Bounding H² instead of H: six Pauli strings on four qubits

Each site has a spin ½ with Pauli matrices X, Y, Z, and a string is a product of these. Enclose the lowest eigenvalue E₀ of
  (a) H = −X₁ + X₁Y₂ + Z₁X₃ + X₁Z₃ − Z₁Z₄ + Z₂X₄
  (b) H = −3X₁ − 4X₁Y₂ − Z₁X₃ + 4X₁Z₃ + 4Z₁Z₄ − 4Z₂X₄
  (c) H = 2X₁ − X₁Y₂ − 2Z₁X₃ + X₁Z₃ − Z₁Z₄ − 2Z₂X₄

Bounds are rounded outwards (lower ones down, upper ones up). Percentages come from the rounded numbers as printed.

(a) A sum Σ aP of mutually anticommuting strings squares to Σ a², so it is at least −√(Σ a²). Splitting the terms into such groups,
  −X₁ + Z₁X₃ ≥ −√(1 + 1) = −√2
  X₁Y₂ + Z₂X₄ − Z₁Z₄ ≥ −√(1 + 1 + 1) = −√3
  X₁Z₃ ≥ −1
and E₀ ≥ −1 − √2 − √3 ≥ −4.1463.

In H², only commuting pairs leave cross terms:
  2(−X₁)(X₁Y₂) = −2Y₂
  2(−X₁)(X₁Z₃) = −2Z₃
  2(−X₁)(Z₂X₄) = −2X₁Z₂X₄
  2(X₁Y₂)(X₁Z₃) = 2Y₂Z₃
  2(Z₁X₃)(X₁Z₃) = 2Y₁Y₃
  2(Z₁X₃)(−Z₁Z₄) = −2X₃Z₄
  2(Z₁X₃)(Z₂X₄) = 2Z₁Z₂X₃X₄
  2(X₁Z₃)(Z₂X₄) = 2X₁Z₂Z₃X₄
So H² = 6 − 2Y₂ − 2Z₃ − 2X₁Z₂X₄ + 2Y₂Z₃ + 2Y₁Y₃ − 2X₃Z₄ + 2Z₁Z₂X₃X₄ + 2X₁Z₂Z₃X₄.

Grouping again,
  −2Y₂ + 2X₁Z₂Z₃X₄ ≤ √(4 + 4) = 2√2
  −2Z₃ + 2Z₁Z₂X₃X₄ ≤ √(4 + 4) = 2√2
  2Y₂Z₃ + 2Y₁Y₃ − 2X₁Z₂X₄ − 2X₃Z₄ ≤ √(4 + 4 + 4 + 4) = 4
Thus H² ≤ 10 + 4√2 and E₀ ≥ −3.9569.

For an upper bound, take these blocks side by side (unnormalized, with Z = 1 on ↑):
  3|↑↑↑⟩ − |↑↑↓⟩ − 7|↑↓↑⟩ + 5|↑↓↓⟩ − |↓↑↑⟩ + 2|↓↑↓⟩ − 5|↓↓↑⟩ + 7|↓↓↓⟩ on sites 1, 3 and 4, with ⟨X₁⟩ = 130/163, ⟨X₄⟩ = ⟨X₁Z₃⟩ = −150/163, ⟨Z₁X₃⟩ = −90/163, ⟨Z₁Z₄⟩ = 59/163
  3|↑⟩ − i|↓⟩ on site 2, with ⟨Y₂⟩ = −3/5, ⟨Z₂⟩ = 4/5
A term's mean is the product of its parts' means in the blocks. This gives ⟨H⟩ = −130/163 + (130/163)·(−3/5) − 90/163 − 150/163 − 59/163 + (4/5)·(−150/163) = −627/163 ≤ −3.8466.

Hence −3.9569 ≤ E₀ ≤ −3.8466, a gap of 2.9% of the trial energy's depth below the spectrum's mean (at 0). Numerically (uncertified) E₀ ≈ −3.9048, so the upper bound has 53% of the slack.

(b) Grouping the terms,
  −3X₁ − Z₁X₃ ≥ −√(9 + 1) = −√10
  −4X₁Y₂ − 4Z₂X₄ + 4Z₁Z₄ ≥ −√(16 + 16 + 16) = −4√3
  4X₁Z₃ ≥ −4
and E₀ ≥ −4 − 4√3 − √10 ≥ −14.0905.

The cross terms are
  2(−3X₁)(−4X₁Y₂) = 24Y₂
  2(−3X₁)(4X₁Z₃) = −24Z₃
  2(−3X₁)(−4Z₂X₄) = 24X₁Z₂X₄
  2(−4X₁Y₂)(4X₁Z₃) = −32Y₂Z₃
  2(−Z₁X₃)(4X₁Z₃) = −8Y₁Y₃
  2(−Z₁X₃)(4Z₁Z₄) = −8X₃Z₄
  2(−Z₁X₃)(−4Z₂X₄) = 8Z₁Z₂X₃X₄
  2(4X₁Z₃)(−4Z₂X₄) = −32X₁Z₂Z₃X₄
So H² = 74 + 24Y₂ − 24Z₃ + 24X₁Z₂X₄ − 32Y₂Z₃ − 8Y₁Y₃ − 8X₃Z₄ + 8Z₁Z₂X₃X₄ − 32X₁Z₂Z₃X₄.

Grouping again,
  24Y₂ + 24X₁Z₂X₄ + 8Z₁Z₂X₃X₄ ≤ √(576 + 576 + 64) = 8√19
  −24Z₃ − 8Y₁Y₃ − 8X₃Z₄ ≤ √(576 + 64 + 64) = 8√11
  −32Y₂Z₃ − 32X₁Z₂Z₃X₄ ≤ √(1024 + 1024) = 32√2
Thus H² ≤ 74 + 32√2 + 8√11 + 8√19 and E₀ ≥ −13.441.

For an upper bound, take these blocks side by side:
  |↑↑↓⟩ + 5|↑↓↑⟩ + 7|↑↓↓⟩ − |↓↑↑⟩ + 7|↓↓↑⟩ + 5|↓↓↓⟩ on sites 1, 3 and 4, with ⟨X₁⟩ = ⟨X₄⟩ = 14/15, ⟨X₁Z₃⟩ = −14/15, ⟨Z₁X₃⟩ = 14/75, ⟨Z₁Z₄⟩ = −1/3
  5|↑⟩ + 2i|↓⟩ on site 2, with ⟨Y₂⟩ = 20/29, ⟨Z₂⟩ = 21/29
This gives ⟨H⟩ = −3·(14/15) − 4·(14/15)·(20/29) − 14/75 + 4·(−14/15) + 4·(−1/3) − 4·(21/29)·(14/15) ≤ −13.3314.

Hence −13.441 ≤ E₀ ≤ −13.3314, a gap of 0.82% of the trial energy's depth below the spectrum's mean (at 0). Numerically E₀ ≈ −13.3979, so the upper bound has 61% of the slack.

(c) Grouping the terms,
  2X₁ − 2Z₁X₃ ≥ −√(4 + 4) = −2√2
  −X₁Y₂ − 2Z₂X₄ − Z₁Z₄ ≥ −√(1 + 4 + 1) = −√6
  X₁Z₃ ≥ −1
and E₀ ≥ −1 − 2√2 − √6 ≥ −6.2780.

The cross terms are
  2(2X₁)(−X₁Y₂) = −4Y₂
  2(2X₁)(X₁Z₃) = 4Z₃
  2(2X₁)(−2Z₂X₄) = −8X₁Z₂X₄
  2(−X₁Y₂)(X₁Z₃) = −2Y₂Z₃
  2(−2Z₁X₃)(X₁Z₃) = −4Y₁Y₃
  2(−2Z₁X₃)(−Z₁Z₄) = 4X₃Z₄
  2(−2Z₁X₃)(−2Z₂X₄) = 8Z₁Z₂X₃X₄
  2(X₁Z₃)(−2Z₂X₄) = −4X₁Z₂Z₃X₄
So H² = 15 − 4Y₂ + 4Z₃ − 8X₁Z₂X₄ − 2Y₂Z₃ − 4Y₁Y₃ + 4X₃Z₄ + 8Z₁Z₂X₃X₄ − 4X₁Z₂Z₃X₄.

Grouping again,
  −4Y₂ − 8X₁Z₂X₄ + 8Z₁Z₂X₃X₄ ≤ √(16 + 64 + 64) = 12
  4Z₃ − 4Y₁Y₃ + 4X₃Z₄ ≤ √(16 + 16 + 16) = 4√3
  −2Y₂Z₃ − 4X₁Z₂Z₃X₄ ≤ √(4 + 16) = 2√5
Thus H² ≤ 27 + 4√3 + 2√5 and E₀ ≥ −6.1969.

For an upper bound, start from the uniform mixture with X₁ = −1, Z₃ = Z₂X₄ = 1. With c = cos θ and s = sin θ, U = exp(iθG/2) has U†PU = cP + i·sPG if P anticommutes with G. Apply U in turn for
  G = Y₁X₃, c₁ = 21/29, s₁ = −20/29
  G = X₁X₂X₄, c₂ = 24/25, s₂ = 7/25
  G = Y₁Z₃Z₄, c₃ = 40/41, s₃ = −9/41
Only products of the fixed strings have nonzero means in the starting state, so ⟨X₁⟩ = −c₁c₃ = −840/1189, ⟨X₁Y₂⟩ = s₂c₃ = 56/205, ⟨Z₁X₃⟩ = −s₁c₂ = 96/145, ⟨X₁Z₃⟩ = −c₃ = −40/41, ⟨Z₁Z₄⟩ = −s₃ = 9/41, ⟨Z₂X₄⟩ = c₂c₃ = 192/205. This gives ⟨H⟩ = 2·(−840/1189) − 56/205 − 2·(96/145) − 40/41 − 9/41 − 2·(192/205) ≤ −6.0785.

Hence −6.1969 ≤ E₀ ≤ −6.0785, a gap of 1.9% of the trial energy's depth below the spectrum's mean (at 0). Numerically E₀ ≈ −6.1222, so the lower bound has 63% of the slack.